# Second-order perturbation theory made rigorous with dressed annihilators: 4 electrons in 4 orbitals of Ti(SH)(OH)₂⁺

Ti(SH)(OH)₂⁺, trigonal planar at the metal. Bond lengths in Å: O6–H7 0.96. We keep 4 electrons in 4 localized RHF/def2-SVP orbitals, and freeze the other 52. Filled in the mean field: 1 = σ(O6–H7), 2 = p(O6). Empty: 3 = dyz(Ti), 4 = σ*(O6–H7).

H = Σ h_pq E_pq + ½ Σ (pq|rs) (E_pq E_rs − δ_qr E_ps), where E_pq = a†_p↑ a_q↑ + a†_p↓ a_q↓. It is defined by these rounded integrals, in units of 10 millihartree, with h_pq = h_qp and (pq|rs) = (qp|rs) = (rs|pq). Any others are zero.
h11 = −321, h22 = −262, h33 = −134, h44 = −191, h13 = −11, h14 = −37, h34 = −1
(11|11) = 85, (11|22) = 62, (11|33) = 27, (11|44) = 71, (22|22) = 69, (22|33) = 31, (22|44) = 52, (33|33) = 60, (33|44) = 24, (44|44) = 69
(12|12) = 5, (13|13) = 1, (14|14) = 17, (24|24) = 2
(11|13) = 5, (11|14) = 10, (11|34) = 1, (22|13) = 3, (22|14) = 15, (22|34) = 2, (33|13) = −2, (33|14) = 4, (44|13) = 4, (44|14) = 1, (44|34) = 1
(12|24) = 3, (13|14) = 1, (14|34) = 2

Proved bounds are rounded outwards, and the gaps between them come from the printed numbers. Means, estimates and other approximate numbers below are rounded one at a time, so a list of them can miss its exact total in the last digit, and one that shows as zero may just be small.

The aim is to bound the lowest energy E of 4 electrons from below. The plan, which follows Hastings, is to square operators that annihilate the ground state to first order in the repulsion. Write E12 for E_pq with p = 1 and q = 2, n1 = E11, T12 = E12 + E21, a1 = a_1↑ and |A|² = A†A.

## Normal order about the mean field

The mean-field determinant Φ = |2200⟩ has the energy −774, which is worked out below. Let i and j run over its filled orbitals and a and b over its empty ones, and count holes and excited electrons by x1 = 2 − n1, x2 = 2 − n2, x3 = n3 and x4 = n4. Then
H = −774 + F + V + V† + W,
where V = ½ Σ (ia|jb) E_ai E_bj excites two electrons:
V = 0.5 E31² + E31E41 + 8.5 E41² + E42²
W is the rest of the repulsion, written with operators X_pq (p ≤ q) that give zero on Φ: the de-excitations E_ia, the T_ij and T_ab, and δn_p, which is n_p less its value in Φ. It is Σ (pq|rs) X_pq† X_rs, with a factor ½ on each term in which neither X is a de-excitation. That leaves a one-electron operator F. It is the Fock operator, measured from Φ,
117 x1 + 74 x2 − 19 x3 + 36 x4 + 4 T34
less the self-repulsion that W gives to a single hole or excited electron, which is ½ Σ_k (ik|kj) or ½ Σ_c (ac|cb), summed over the orbitals on its own side:
F = 72 x1 + 37 x2 − 49 x3 + 1.5 x4 + 3.5 T34

## A trial state

H is small enough to diagonalize numerically, so we use the ground state and its energy to choose a short trial state, allowing up to seven configurations and 26 determinants in all. For an upper bound, mix these configurations, where |2200⟩ means a†_1↑ a†_1↓ a†_2↑ a†_2↓ acting on the vacuum, and so on:
φ1 = |2200⟩
φ2 = |0202⟩
The determinant |2200⟩ has the energy −2·321 − 2·262 + 85 + 69 + 4·62 − 2·5 = −774. By the Slater–Condon rules, the lower triangle of ⟨φi|H + 774|φj⟩ is
φ1: 0
φ2: 17, 210
Take ψ = 50 φ1 − 4 φ2. Then ⟨ψ|H + 774|ψ⟩ = −3440 and ⟨ψ|ψ⟩ = 2516, so E ≤ −774 − 3440/2516 ≤ −775.36.

For comparison, second-order perturbation theory lowers the energy by Σ (ia|jb)(2 (ia|jb) − (ib|ja))/(ε_a + ε_b − ε_i − ε_j). With the diagonal of the Fock matrix as ε, and one term for each set of orbitals, that is 1/196 + 2/251 + 289/306 + 4/220 ≈ 0.98. It is an estimate, and not a bound in either direction.

## Dropping the rest of the repulsion

W gives zero on Φ, so dropping it costs nothing at first order. But it has to be nonnegative, and the factor ½, or the rounding of the integrals, can spoil that. Here T12² has the coefficient 2.5, |E24|² has 2 and each of their cross terms 3, whose square is more than the product. Add a little of some |X|², and pay for that out of F, using |E_ia|² ≤ x_i + x_a, δn_p² ≤ 2 x_p, and T_pq² ≤ 2 x_p + 2 x_q for two filled or two empty orbitals. Where W has some to spare, it can give to F instead, because an integer q has q² ≥ ±q. We tune these amounts numerically for the best bound, together with the weights of the squares in the next section.

Since the δn add up to zero, δn4 can be eliminated, and an exact Cholesky factorization of the coefficients then shows that
W + 1.2 δn4² + 2.7|E13|² + 5.2|E14|² + 1.7|E24|² + 0.7 T34² − 21 δn3² ≥ 0.
The terms after W are at most 7.9 x1 + 1.7 x2 − 16.9 x3 + 10.7 x4, which comes out of F.

## Dressing the annihilators

To first order the ground state is (1 − ½ Σ t_iajb E_ai E_bj) Φ, for some amplitudes t. To that order it is annihilated by a_a + θ_a and by a_i† + θ_i, where
θ_a = Σ t_iajb a_i E_bj (summed over i, j, b) and θ_i = −Σ t_iajb a_a† E_bj (summed over a, j, b).
Square each of these with a weight w_p, and add its partner w_p |θ_p†|², and the same for spin down. The squares contain w_p x_p, which comes out of F. Their cross terms add up to exactly V + V† if
t_iajb = (ia|jb)/(w_i + w_a + w_j + w_b).
What remains is the anticommutator w_p (θ†θ + θθ†), in which the partner has cancelled the terms with six fermion operators. To bound it, expand θ = Σ c_m m, where each m is a different product of three operators that create holes or excited electrons. Each m†m + mm† is at most 1. If m and m′ have no factor in common, m† anticommutes with m′. If they share one or two factors, their cross terms are at most ½ |c c′| or |c c′| times the number of holes and excited electrons in the spin orbitals that they don't share.

The constants add up to the second-order formula with w_a in place of ε_a and −w_i in place of ε_i, so the weights should be as large as F allows. Its coefficients of x, after paying for W, are (64.1, 35.3, −32.1, −9.2). There are as many holes as excited electrons, so a chemical potential can move any amount from one side to the other. Only the sums w_i + w_a matter, and the tightest limit is about w2 + w3 ≤ 3.2. It can be worth exceeding a limit, but then the leftover one-electron operator goes negative, and that is paid for below. To avoid that, some must also be kept back for the cross terms, and a term b T_pq between two filled or two empty orbitals needs the amounts kept back from them to have a product of about b² or more. We alternate between tuning and adjusting what is kept back for the cross terms, and stop after three adjustments. Tuning the weights numerically, together with the changes to W, gives
w1 = 28, w2 = 0.1, w3 = 0.1, w4 = 20
The second-order formula then gives 1/56.2 + 2/76.1 + 289/96 + 4/40.2 ≈ 3.15.
With Σ for the sum over the two spins, and rounding up,
θ1 = −(1/56.2) a3†E31 − (1/76.1) a3†E41 − (1/76.1) a4†E31 − (17/96) a4†E41
28 Σ (θ1†θ1 + θ1θ1†) ≤ 1.8 + 0.24 x3 + 0.24 x4
θ2 = −(2/40.2) a4†E42
0.1 Σ (θ2†θ2 + θ2θ2†) ≤ 0.01
θ3 = (1/56.2) a1E31 + (1/76.1) a1E41
0.1 Σ (θ3†θ3 + θ3θ3†) ≤ 0.01 + 0.01 x3 + 0.01 x4
θ4 = (1/76.1) a1E31 + (17/96) a1E41 + (2/40.2) a2E42
20 Σ (θ4†θ4 + θ4θ4†) ≤ 1.37 + 0.18 x1 + 0.18 x2 + 0.05 x3 + 0.05 x4

Subtracting all this leaves the one-electron operator
35.92 x1 + 35.02 x2 − 32.5 x3 − 29.5 x4 + 3.5 T34
It is zero in Φ. Filling the lowest eigenvectors of its matrix, with their eigenvalues bounded in exact arithmetic, shows that it is never below 0. Hence
E ≥ −774 − 1.8 − 0.01 − 0.01 − 1.37 = −777.19

The lower bound is at most 1.83 below the upper bound. Evaluating each nonnegative part in ψ shows where that slack lies.

| part | slack |
| --- | --- |
| the squares of the dressed operators | 1.04 |
| their partners | 0.02 |
| the bounds on the anticommutators | 0.04 |
| the dropped W, and the bounds on the terms added to it | 0.64 |
| the leftover one-electron operator | 0.08 |
| rounding of the total and of the rows above | 0.01 |

We also tried keeping part of |E14|² back from W and dressing it too, but tuning showed that little or nothing is worth keeping, so we stay with the simpler proof. For such a try we roughly estimate each de-excitation's gain, and take up to four, in the order of their orbitals, from those whose estimates are over 8% of the largest.

## Result

So −777.19 ≤ E ≤ −775.36 is proved for this Hamiltonian. The window is 1.83 wide (about 18 millihartree), against the 1.36 by which the upper bound lies below the mean-field determinant. Diagonalizing in floating point gives E ≈ −775.40, which isn't part of the proof.

# The same method for 2 electrons in 4 orbitals of ZnH₃⁻

ZnH₃⁻, trigonal planar at the metal. Bond lengths in Å: Zn–H3, Zn–H4 1.58. We keep 2 electrons in 4 localized RHF/def2-SVP orbitals, and freeze the other 32. Filled in the mean field: 1 = σ(Zn–H3). Empty: 2 = p(Zn), 3 = σ*(Zn–H4), 4 = σ*(Zn–H3).

H = Σ h_pq E_pq + ½ Σ (pq|rs) (E_pq E_rs − δ_qr E_ps), where E_pq = a†_p↑ a_q↑ + a†_p↓ a_q↓. It is defined by these rounded integrals, in millihartree, with h_pq = h_qp and (pq|rs) = (qp|rs) = (rs|pq). Any others are zero.
h11 = −722, h22 = −124, h33 = 328, h44 = −36, h13 = 10, h14 = 121, h34 = −100
(11|11) = 527, (11|22) = 282, (11|33) = 242, (11|44) = 474, (22|22) = 364, (22|33) = 302, (22|44) = 302, (33|33) = 469, (33|44) = 269, (44|44) = 469
(12|12) = 19, (13|13) = 11, (14|14) = 112, (23|23) = 27, (24|24) = 27, (34|34) = 15
(11|13) = −10, (11|14) = −121, (11|34) = 12, (22|13) = 8, (22|14) = 23, (22|34) = 3, (33|13) = 22, (33|14) = 20, (33|34) = 7, (44|13) = −4, (44|14) = −110, (44|34) = 7
(12|23) = 10, (12|24) = 20, (13|14) = 8, (13|34) = 9, (14|34) = −1, (23|24) = 11

The aim is to bound the lowest energy E of 2 electrons from below.

## Normal order about the mean field

The mean-field determinant Φ = |2000⟩ has the energy −917, which is worked out below. Let i and j run over its filled orbitals and a and b over its empty ones, and count holes and excited electrons by x1 = 2 − n1, x2 = n2, x3 = n3 and x4 = n4. Then
H = −917 + F + V + V† + W,
where V = ½ Σ (ia|jb) E_ai E_bj excites two electrons:
V = 9.5 E21² + 5.5 E31² + 8 E31E41 + 56 E41²
W is the rest of the repulsion, written with operators X_pq (p ≤ q) that give zero on Φ: the de-excitations E_ia, the T_ij and T_ab, and δn_p, which is n_p less its value in Φ. That leaves a one-electron operator F. It is the Fock operator, measured from Φ,
195 x1 + 421 x2 + 801 x3 + 800 x4 − 84 T34
less the self-repulsion that W gives to a single hole or excited electron, which is ½ Σ_k (ik|kj) or ½ Σ_c (ac|cb), summed over the orbitals on its own side:
F = −68.5 x1 + 212 x2 + 545.5 x3 + 544.5 x4 − 96.5 T34

## A trial state

H is small enough to diagonalize numerically, so we use the ground state and its energy to choose a short trial state, allowing up to seven configurations and 26 determinants in all. For an upper bound, mix these configurations, where |00↑↓⟩ means a†_3↑ a†_4↓ acting on the vacuum, and so on:
φ1 = |2000⟩
φ2 = |0002⟩
φ3 = |00↑↓⟩ − |00↓↑⟩
The determinant |2000⟩ has the energy −2·722 + 527 = −917. By the Slater–Condon rules, the lower triangle of ⟨φi|H + 917|φj⟩ is
φ1: 0
φ2: 112, 1314
φ3: 16, −186, 2986
Take ψ = 100 φ1 − 9 φ2 − φ3. Then ⟨ψ|H + 917|ψ⟩ = −98728 and ⟨ψ|ψ⟩ = 10083, so E ≤ −917 − 98728/10083 ≤ −926.7.

For comparison, second-order perturbation theory lowers the energy by Σ (ia|jb)(2 (ia|jb) − (ib|ja))/(ε_a + ε_b − ε_i − ε_j). With the diagonal of the Fock matrix as ε, and one term for each set of orbitals, that is 361/1232 + 121/1992 + 128/1991 + 12544/1990 ≈ 6.7.

## Dropping the rest of the repulsion

W gives zero on Φ, so dropping it costs nothing at first order. But it has to be nonnegative, and the factor ½, or the rounding of the integrals, can spoil that. Here |E12|² has the coefficient 19, T24² has 13.5 and each of their cross terms 20, whose square is more than the product. Add a little of some |X|², and pay for that out of F, using |E_ia|² ≤ x_i + x_a, δn_p² ≤ 2 x_p, and T_pq² ≤ 2 x_p + 2 x_q for two filled or two empty orbitals. Where W has some to spare, it can give to F instead, because an integer q has q² ≥ ±q.

Since the δn add up to zero, δn4 can be eliminated, and an exact Cholesky factorization of the coefficients then shows that
W + 16 δn2² + 3 δn3² + 7|E12|² + 15|E13|² + 35|E14|² + 3 T24² + 5 T34² − 19 δn1² ≥ 0.
The terms after W are at most 38 x1 + 45 x2 + 31 x3 + 51 x4, which comes out of F.

## Dressing the annihilators

The constants add up to the second-order formula with w_a in place of ε_a and −w_i in place of ε_i, so the weights should be as large as F allows. Its coefficients of x, after paying for W, are (−106.5, 167, 514.5, 493.5). Only the sums w_i + w_a matter, and the tightest limit is about w1 + w2 ≤ 60.5. It can be worth exceeding a limit, but then the leftover one-electron operator goes negative, and that is paid for below. Tuning the weights numerically, together with the changes to W, gives
w1 = 29, w2 = 29, w3 = 81, w4 = 322
The second-order formula then gives 361/116 + 121/220 + 128/461 + 12544/702 ≈ 21.8.
With Σ for the sum over the two spins, and rounding up,
θ1 = −(19/116) a2†E21 − (11/220) a3†E31 − (8/461) a3†E41 − (8/461) a4†E31 − (112/702) a4†E41
29 Σ (θ1†θ1 + θ1θ1†) ≤ 3.3 + 1.2 x2 + 0.8 x3 + 1.3 x4
θ2 = (19/116) a1E21
29 Σ (θ2†θ2 + θ2θ2†) ≤ 1.6
θ3 = (11/220) a1E31 + (8/461) a1E41
81 Σ (θ3†θ3 + θ3θ3†) ≤ 0.5 + 0.1 x3 + 0.1 x4
θ4 = (8/461) a1E31 + (112/702) a1E41
322 Σ (θ4†θ4 + θ4θ4†) ≤ 16.6 + 0.9 x3 + 0.9 x4

Subtracting all this leaves the one-electron operator
−135.5 x1 + 136.8 x2 + 431.7 x3 + 169.2 x4 − 96.5 T34
It is zero in Φ. Filling the lowest eigenvectors of its matrix, with their eigenvalues bounded in exact arithmetic, shows that it is never below 0. Hence
E ≥ −917 − 3.3 − 1.6 − 0.5 − 16.6 = −939

The lower bound is at most 12.3 below the upper bound.

| part | slack |
| --- | --- |
| the squares of the dressed operators | 7.0 |
| their partners | 0.1 |
| the bounds on the anticommutators | 0.3 |
| the dropped W, and the bounds on the terms added to it | 4.5 |
| the leftover one-electron operator | 0.3 |
| rounding of the total and of the rows above | 0.1 |

We also tried keeping parts of |E12|² and |E14|² back from W and dressing them too, but tuning showed that little or nothing is worth keeping, so we stay with the simpler proof.

## Result

So −939.0 ≤ E ≤ −926.7 is proved for this Hamiltonian. The window is 12.3 millihartree wide, against the 9.7 by which the upper bound lies below the mean-field determinant. Diagonalizing in floating point gives E ≈ −927.1, which isn't part of the proof.

# The same method for 2 electrons in 4 orbitals of ZnH₃⁻ with its Zn–H4 bond stretched to 2.10 Å

ZnH₃⁻, trigonal planar at the metal, with its Zn–H4 bond stretched from 1.58 to 2.10 Å. Bond lengths in Å: Zn–H3 1.58. We keep 2 electrons in 4 localized RHF/def2-SVP orbitals, and freeze the other 32. Filled in the mean field: 1 = σ(Zn–H3). Empty: 2 = p(Zn), 3 = σ*(Zn–H4), 4 = σ*(Zn–H3).

H = Σ h_pq E_pq + ½ Σ (pq|rs) (E_pq E_rs − δ_qr E_ps), where E_pq = a†_p↑ a_q↑ + a†_p↓ a_q↓. It is defined by these rounded integrals, in millihartree, with h_pq = h_qp and (pq|rs) = (qp|rs) = (rs|pq). Any others are zero.
h11 = −744, h22 = −144, h33 = 160, h44 = −84, h13 = −3, h14 = 120, h34 = −54
(11|11) = 525, (11|22) = 284, (11|33) = 248, (11|44) = 476, (22|22) = 363, (22|33) = 293, (22|44) = 302, (33|33) = 393, (33|44) = 272, (44|44) = 472
(12|12) = 20, (13|13) = 14, (14|14) = 114, (23|23) = 22, (24|24) = 30, (34|34) = 24
(11|13) = 3, (11|14) = −120, (11|34) = −22, (22|13) = 3, (22|14) = 25, (33|13) = 13, (33|14) = 20, (33|34) = 21, (44|13) = 11, (44|14) = −108, (44|34) = −16
(12|23) = 6, (12|24) = 23, (13|14) = −4, (13|34) = 13, (14|34) = 18, (23|24) = 8

The aim is to bound the lowest energy E of 2 electrons from below.

## Normal order about the mean field

The mean-field determinant Φ = |2000⟩ has the energy −963, which is worked out below. Let i and j run over its filled orbitals and a and b over its empty ones, and count holes and excited electrons by x1 = 2 − n1, x2 = n2, x3 = n3 and x4 = n4. Then
H = −963 + F + V + V† + W,
where V = ½ Σ (ia|jb) E_ai E_bj excites two electrons:
V = 10 E21² + 7 E31² − 4 E31E41 + 57 E41²
W is the rest of the repulsion, written with operators X_pq (p ≤ q) that give zero on Φ: the de-excitations E_ia, the T_ij and T_ab, and δn_p, which is n_p less its value in Φ. That leaves a one-electron operator F. It is the Fock operator, measured from Φ,
219 x1 + 404 x2 + 642 x3 + 754 x4 − 94 T34
less the self-repulsion that W gives to a single hole or excited electron, which is ½ Σ_k (ik|kj) or ½ Σ_c (ac|cb), summed over the orbitals on its own side:
F = −43.5 x1 + 196.5 x2 + 422.5 x3 + 491 x4 − 100.5 T34

## A trial state

H is small enough to diagonalize numerically, so we use the ground state and its energy to choose a short trial state, allowing up to seven configurations and 26 determinants in all. For an upper bound, mix these configurations, where |2000⟩ means a†_1↑ a†_1↓ acting on the vacuum, and so on:
φ1 = |2000⟩
φ2 = |0002⟩
The determinant |2000⟩ has the energy −2·744 + 525 = −963. By the Slater–Condon rules, the lower triangle of ⟨φi|H + 963|φj⟩ is
φ1: 0
φ2: 114, 1267
Take ψ = 50 φ1 − 4 φ2. Then ⟨ψ|H + 963|ψ⟩ = −25328 and ⟨ψ|ψ⟩ = 2516, so E ≤ −963 − 25328/2516 ≤ −973.0.

For comparison, second-order perturbation theory lowers the energy by Σ (ia|jb)(2 (ia|jb) − (ib|ja))/(ε_a + ε_b − ε_i − ε_j). With the diagonal of the Fock matrix as ε, and one term for each set of orbitals, that is 400/1246 + 196/1722 + 32/1834 + 12996/1946 ≈ 7.1.

## Dropping the rest of the repulsion

W gives zero on Φ, so dropping it costs nothing at first order. But it has to be nonnegative, and the factor ½, or the rounding of the integrals, can spoil that. Here |E12|² has the coefficient 20, T24² has 15 and each of their cross terms 23, whose square is more than the product. Add a little of some |X|², and pay for that out of F, using |E_ia|² ≤ x_i + x_a, δn_p² ≤ 2 x_p, and T_pq² ≤ 2 x_p + 2 x_q for two filled or two empty orbitals. Where W has some to spare, it can give to F instead, because an integer q has q² ≥ ±q.

Since the δn add up to zero, δn4 can be eliminated, and an exact Cholesky factorization of the coefficients then shows that
W + 15 δn2² + 8|E12|² + 7|E13|² + 35|E14|² + 5 T24² + 7 T34² − 15 δn1² ≥ 0.
The terms after W are at most 35 x1 + 48 x2 + 21 x3 + 59 x4, which comes out of F.

## Dressing the annihilators

The constants add up to the second-order formula with w_a in place of ε_a and −w_i in place of ε_i, so the weights should be as large as F allows. Its coefficients of x, after paying for W, are (−78.5, 148.5, 401.5, 432). Only the sums w_i + w_a matter, and the tightest limit is about w1 + w2 ≤ 70. It can be worth exceeding a limit, but then the leftover one-electron operator goes negative, and that is paid for below. Tuning the weights numerically, together with the changes to W, gives
w1 = 34, w2 = 34, w3 = 54, w4 = 273
The second-order formula then gives 400/136 + 196/176 + 32/395 + 12996/614 ≈ 25.3.
With Σ for the sum over the two spins, and rounding up,
θ1 = −(20/136) a2†E21 − (14/176) a3†E31 + (4/395) a3†E41 + (4/395) a4†E31 − (114/614) a4†E41
34 Σ (θ1†θ1 + θ1θ1†) ≤ 4.3 + 1.5 x2 + 1.2 x3 + 1.7 x4
θ2 = (20/136) a1E21
34 Σ (θ2†θ2 + θ2θ2†) ≤ 1.5
θ3 = (14/176) a1E31 − (4/395) a1E41
54 Σ (θ3†θ3 + θ3θ3†) ≤ 0.7 + 0.1 x3 + 0.1 x4
θ4 = −(4/395) a1E31 + (114/614) a1E41
273 Σ (θ4†θ4 + θ4θ4†) ≤ 18.9 + 0.6 x3 + 0.6 x4

Subtracting all this leaves the one-electron operator
−112.5 x1 + 113 x2 + 345.6 x3 + 156.6 x4 − 100.5 T34
It is zero in Φ. Filling the lowest eigenvectors of its matrix, with their eigenvalues bounded in exact arithmetic, shows that it is never below 0. Hence
E ≥ −963 − 4.3 − 1.5 − 0.7 − 18.9 = −988.4

The lower bound is at most 15.4 below the upper bound.

| part | slack |
| --- | --- |
| the squares of the dressed operators | 10.9 |
| their partners | 0.1 |
| the bounds on the anticommutators | 0.2 |
| the dropped W, and the bounds on the terms added to it | 3.6 |
| the leftover one-electron operator | 0.6 |

We also tried keeping parts of |E12|² and |E14|² back from W and dressing them too, but tuning showed that little or nothing is worth keeping, so we stay with the simpler proof.

## Result

So −988.4 ≤ E ≤ −973.0 is proved for this Hamiltonian. The window is 15.4 millihartree wide, against the 10 by which the upper bound lies below the mean-field determinant. Diagonalizing in floating point gives E ≈ −973.6, which isn't part of the proof.

# The same method for two Si–H σ bonds of chlorosilane

Chlorosilane (ClH₃Si, SMILES Cl[SiH3]). Bond lengths in Å: Si–H3, Si–H4 1.46. We keep 4 electrons in 4 localized RHF/6-31G orbitals, and freeze the other 30. Filled in the mean field: 1 = σ(Si–H3), 2 = σ(Si–H4). Empty: 3 = σ*(Si–H3), 4 = σ*(Si–H4).

H = Σ h_pq E_pq + ½ Σ (pq|rs) (E_pq E_rs − δ_qr E_ps), where E_pq = a†_p↑ a_q↑ + a†_p↓ a_q↓. It is defined by these rounded integrals, in units of 10 millihartree, with h_pq = h_qp and (pq|rs) = (qp|rs) = (rs|pq). Any others are zero.
h11 = −171, h22 = −171, h33 = −105, h44 = −105, h12 = −9, h14 = −5, h23 = −5, h34 = −7
(11|11) = 57, (11|22) = 28, (11|33) = 50, (11|44) = 29, (22|22) = 57, (22|33) = 29, (22|44) = 50, (33|33) = 48, (33|44) = 30, (44|44) = 48
(12|12) = 1, (13|13) = 12, (14|14) = 2, (23|23) = 2, (24|24) = 12, (34|34) = 2
(11|12) = 1, (11|13) = −9, (11|23) = 3, (11|24) = 5, (11|34) = 2, (22|12) = 1, (22|13) = 5, (22|14) = 3, (22|24) = −9, (22|34) = 2, (33|13) = −8, (33|23) = 2, (33|24) = 4, (33|34) = 1, (44|13) = 4, (44|14) = 2, (44|24) = −8, (44|34) = 1
(12|13) = 1, (12|14) = 1, (12|23) = 1, (12|24) = 1, (12|34) = 1, (13|14) = 1, (13|23) = −1, (13|24) = 1, (13|34) = −1, (14|23) = 1, (14|24) = −1, (14|34) = 1, (23|24) = 1, (23|34) = 1, (24|34) = −1

The aim is to bound the lowest energy E of 4 electrons from below.

## Normal order about the mean field

The mean-field determinant Φ = |2200⟩ has the energy −460, which is worked out below. Let i and j run over its filled orbitals and a and b over its empty ones, and count holes and excited electrons by x1 = 2 − n1, x2 = 2 − n2, x3 = n3 and x4 = n4. Then
H = −460 + F + V + V† + W,
where V = ½ Σ (ia|jb) E_ai E_bj excites two electrons:
V = 6 E31² + E31E41 − E31E32 + E31E42 + E41² + E41E32 − E41E42 + E32² + E32E42 + 6 E42²
W is the rest of the repulsion, written with operators X_pq (p ≤ q) that give zero on Φ: the de-excitations E_ia, the T_ij and T_ab, and δn_p, which is n_p less its value in Φ. That leaves a one-electron operator F. It is the Fock operator, measured from Φ,
59 x1 + 59 x2 + 39 x3 + 39 x4 − 7 T12 − T34
less the self-repulsion that W gives to a single hole or excited electron, which is ½ Σ_k (ik|kj) or ½ Σ_c (ac|cb), summed over the orbitals on its own side:
F = 30 x1 + 30 x2 + 14 x3 + 14 x4 − 6 T12 − 2 T34

## A trial state

H is small enough to diagonalize numerically, so we use the ground state and its energy to choose a short trial state, allowing up to seven configurations and 26 determinants in all. For an upper bound, mix these configurations, where |↑↓02⟩ means a†_1↑ a†_2↓ a†_4↑ a†_4↓ acting on the vacuum, and so on:
φ1 = |2200⟩
φ2 = |2002⟩ + |0220⟩
φ3 = |↑↓20⟩ − |↓↑20⟩ + |↑↓02⟩ − |↓↑02⟩
φ4 = |20↑↓⟩ − |20↓↑⟩ + |02↑↓⟩ − |02↓↑⟩
φ5 = |2020⟩ + |0202⟩
φ6 = |↑↓↑↓⟩ − |↑↓↓↑⟩ − |↓↑↑↓⟩ + |↓↑↓↑⟩
The determinant |2200⟩ has the energy −2·171 − 2·171 + 57 + 57 + 4·28 − 2·1 = −460. By the Slater–Condon rules, the lower triangle of ⟨φi|H + 460|φj⟩ is
φ1: 0
φ2: 24, 250
φ3: 4, −28, 524
φ4: 4, −12, 8, 568
φ5: 4, 6, −28, −12, 378
φ6: −4, 4, −24, −56, 4, 452
Take ψ = 100 φ1 − 10 φ2 − φ3 − φ4 − φ5 + φ6. Then ⟨ψ|H + 460|ψ⟩ = −24950 and ⟨ψ|ψ⟩ = 10214, so E ≤ −460 − 24950/10214 ≤ −462.44.

For comparison, second-order perturbation theory lowers the energy by Σ (ia|jb)(2 (ia|jb) − (ib|ja))/(ε_a + ε_b − ε_i − ε_j). With the diagonal of the Fock matrix as ε, and one term for each set of orbitals, that is 144/196 + 2/196 + 2/196 + 4/196 + 4/196 + 2/196 + 4/196 + 2/196 + 144/196 ≈ 1.57.

## Dropping the rest of the repulsion

W gives zero on Φ, so dropping it costs nothing at first order. But it has to be nonnegative, and the factor ½, or the rounding of the integrals, can spoil that. Add a little of some |X|², and pay for that out of F, using |E_ia|² ≤ x_i + x_a, δn_p² ≤ 2 x_p, and T_pq² ≤ 2 x_p + 2 x_q for two filled or two empty orbitals. Where W has some to spare, it can give to F instead, because an integer q has q² ≥ ±q.

Since the δn add up to zero, δn4 can be eliminated, and an exact Cholesky factorization of the coefficients then shows that
W + 0.3 T12² + 5.7|E13|² + 0.6|E14|² + 0.6|E23|² + 5.7|E24|² − 1.2 δn1² − 1.2 δn2² ≥ 0.
The terms after W are at most 5.7 x1 + 5.7 x2 + 6.3 x3 + 6.3 x4, which comes out of F.

## Dressing the annihilators

The constants add up to the second-order formula with w_a in place of ε_a and −w_i in place of ε_i, so the weights should be as large as F allows. Its coefficients of x, after paying for W, are (24.3, 24.3, 7.7, 7.7). Only the sums w_i + w_a matter, and the tightest limit is about w1 + w3 ≤ 32. It can be worth exceeding a limit, but then the leftover one-electron operator goes negative, and that is paid for below. Tuning the weights numerically, together with the changes to W, gives
w1 = 10, w2 = 10, w3 = 10, w4 = 10
The second-order formula then gives 144/40 + 2/40 + 2/40 + 4/40 + 4/40 + 2/40 + 4/40 + 2/40 + 144/40 ≈ 7.70.
With Σ for the sum over the two spins, and rounding up,
θ1 = −(12/40) a3†E31 − (1/40) a3†E41 + (1/40) a3†E32 − (1/40) a3†E42 − (1/40) a4†E31 − (2/40) a4†E41 − (1/40) a4†E32 + (1/40) a4†E42
10 Σ (θ1†θ1 + θ1θ1†) ≤ 1.93 + 0.2 x1 + 0.2 x2 + 0.47 x3 + 0.47 x4
θ2 = (1/40) a3†E31 − (1/40) a3†E41 − (2/40) a3†E32 − (1/40) a3†E42 − (1/40) a4†E31 + (1/40) a4†E41 − (1/40) a4†E32 − (12/40) a4†E42
10 Σ (θ2†θ2 + θ2θ2†) ≤ 1.93 + 0.2 x1 + 0.2 x2 + 0.47 x3 + 0.47 x4
θ3 = (12/40) a1E31 + (1/40) a1E41 − (1/40) a1E32 + (1/40) a1E42 − (1/40) a2E31 + (1/40) a2E41 + (2/40) a2E32 + (1/40) a2E42
10 Σ (θ3†θ3 + θ3θ3†) ≤ 1.93 + 0.47 x1 + 0.47 x2 + 0.2 x3 + 0.2 x4
θ4 = (1/40) a1E31 + (2/40) a1E41 + (1/40) a1E32 − (1/40) a1E42 + (1/40) a2E31 − (1/40) a2E41 + (1/40) a2E32 + (12/40) a2E42
10 Σ (θ4†θ4 + θ4θ4†) ≤ 1.93 + 0.47 x1 + 0.47 x2 + 0.2 x3 + 0.2 x4

Subtracting all this leaves the one-electron operator
12.96 x1 + 12.96 x2 − 3.64 x3 − 3.64 x4 − 6 T12 − 2 T34
It is zero in Φ. Filling the lowest eigenvectors of its matrix, with their eigenvalues bounded in exact arithmetic, shows that it is never below 0. Hence
E ≥ −460 − 1.93 − 1.93 − 1.93 − 1.93 = −467.72

The lower bound is at most 5.28 below the upper bound.

| part | slack |
| --- | --- |
| the squares of the dressed operators | 3.43 |
| their partners | 0.08 |
| the bounds on the anticommutators | 0.14 |
| the dropped W, and the bounds on the terms added to it | 1.29 |
| the leftover one-electron operator | 0.33 |
| rounding of the total and of the rows above | 0.01 |

We also tried keeping parts of |E13|² and |E24|² back from W and dressing them too, but tuning showed that little or nothing is worth keeping, so we stay with the simpler proof.

## Result

So −467.72 ≤ E ≤ −462.44 is proved for this Hamiltonian. The window is 5.28 wide (about 53 millihartree), against the 2.44 by which the upper bound lies below the mean-field determinant. Diagonalizing in floating point gives E ≈ −462.48, which isn't part of the proof.